Temple and Schur bounds for Fe₄ as a sulfide-bridged cubane

All 4 sites are Fe³⁺ (s = 5/2). H = Σ J Sᵢ·Sⱼ over 6 bonds (model values, cm⁻¹):
J = 450 on 2–4
J = 400 on 1–4
J = 300 on 1–2
J = 250 on 1–3, 2–3, 3–4
Bound E(S), the lowest energy of total spin S, and find the ground state's spin.

Bounds are rounded outwards (lower ones down, upper ones up), and the squared elements w and the terms of Schur's sum are rounded up. Errors and differences come from the printed numbers.

With S(…) summing spins, H is H₀ = 300 S₁·S₂ + 400 S(1,2)·S₄ + 250 S(1,2,4)·S₃ plus V = 50 S₂·S₄. If S(1,2) and S(1,2,4) have spins a and b, H₀ has Kambe's levels ε = −50 a(a+1) + 75 b(b+1) + 125 S(S+1) − 5468.75. Also 50 S₂·S₄ ≥ −50×(5/2)×(5/2 + 1) = −437.5.

By Weyl, a sector's nth level is at least its nth ε − 437.5; ρ is this bound for n = 2. Its first Kambe state has ⟨H⟩ = η ≥ E, where each bond of V adds J × projection factors × the dot product of the groups it joins. V's squared elements w to other states follow from 6j symbols, and only nonzero ones are listed. Temple gives E ≥ η − Σw/(ρ − η) if η < ρ. The Schur complement gives E ≥ L if L < ρ and Σ w/(ε − 437.5 − L) ≤ η − L.

S = 0, 6 multiplets: (a, b) = (5, 5/2) at ε = −6312.5, (4, 5/2) at −5812.5, (3, 5/2) at −5412.5, (2, 5/2) at −5112.5, …
  η = −6312.5 + 50×(1/2)×(−15) = −6687.5, and ρ = −6250.
  To (4, 5/2) at −5812.5: w = 50²×275/144 < 4775
  Temple: E ≥ −6687.5 − 4775/437.5 ≥ −6698.42.
  Schur: L = −6698.16 works, as 4775/448.16 ≤ 10.655 ≤ 10.66.

S = 1, 15 multiplets: (a, b) = (5, 5/2) at ε = −6062.5, (4, 3/2) at −5937.5, (4, 5/2) at −5562.5, (3, 3/2) at −5537.5, …
  η = −6062.5 + 50×(1/2)×(−15) = −6437.5, and ρ = −6375.
  To (4, 5/2) at −5562.5: w = 50²×275/144 < 4775
  Temple: E ≥ −6437.5 − 4775/62.5 ≥ −6513.90, worse than Weyl's −6500.
  Schur: L = −6448.16 works, as 4775/448.16 ≤ 10.655 ≤ 10.66.

Diagonalization certifies −6695.2197 ≤ E(0) ≤ −6695.2196. Errors from that upper end, relative to η − E ≈ −6687.5 + 6695.2196 = 7.7196, with Schur and Ritz keeping the lowest Kambe states exactly:
  Weyl: ≥ −6750 (710%)
  Temple: ≥ −6698.42 (41%)
  1 state: ≥ −6698.16 (38%), ≤ −6687.5 (100%)
  2 states: ≥ −6695.276 (0.73%), ≤ −6695.04 (2.3%)
  3 states: ≥ −6695.2207 (0.014%), ≤ −6695.2166 (0.039%)
Second-order perturbation theory, −6687.5 − 4775/500 ≈ −6697.05, is too low by 24% of η − E.

For other spins Weyl gives E(2) ≥ −6000 from (5, 5/2), E(3) ≥ −5250 from (5, 5/2), E(4) ≥ −4250 from (5, 5/2), and no less for the rest. So S = 0 is lowest, by between −6448.16 + 6695.2196 = 247.0596 and −6437.5 + 6695.2197 = 257.7197 cm⁻¹.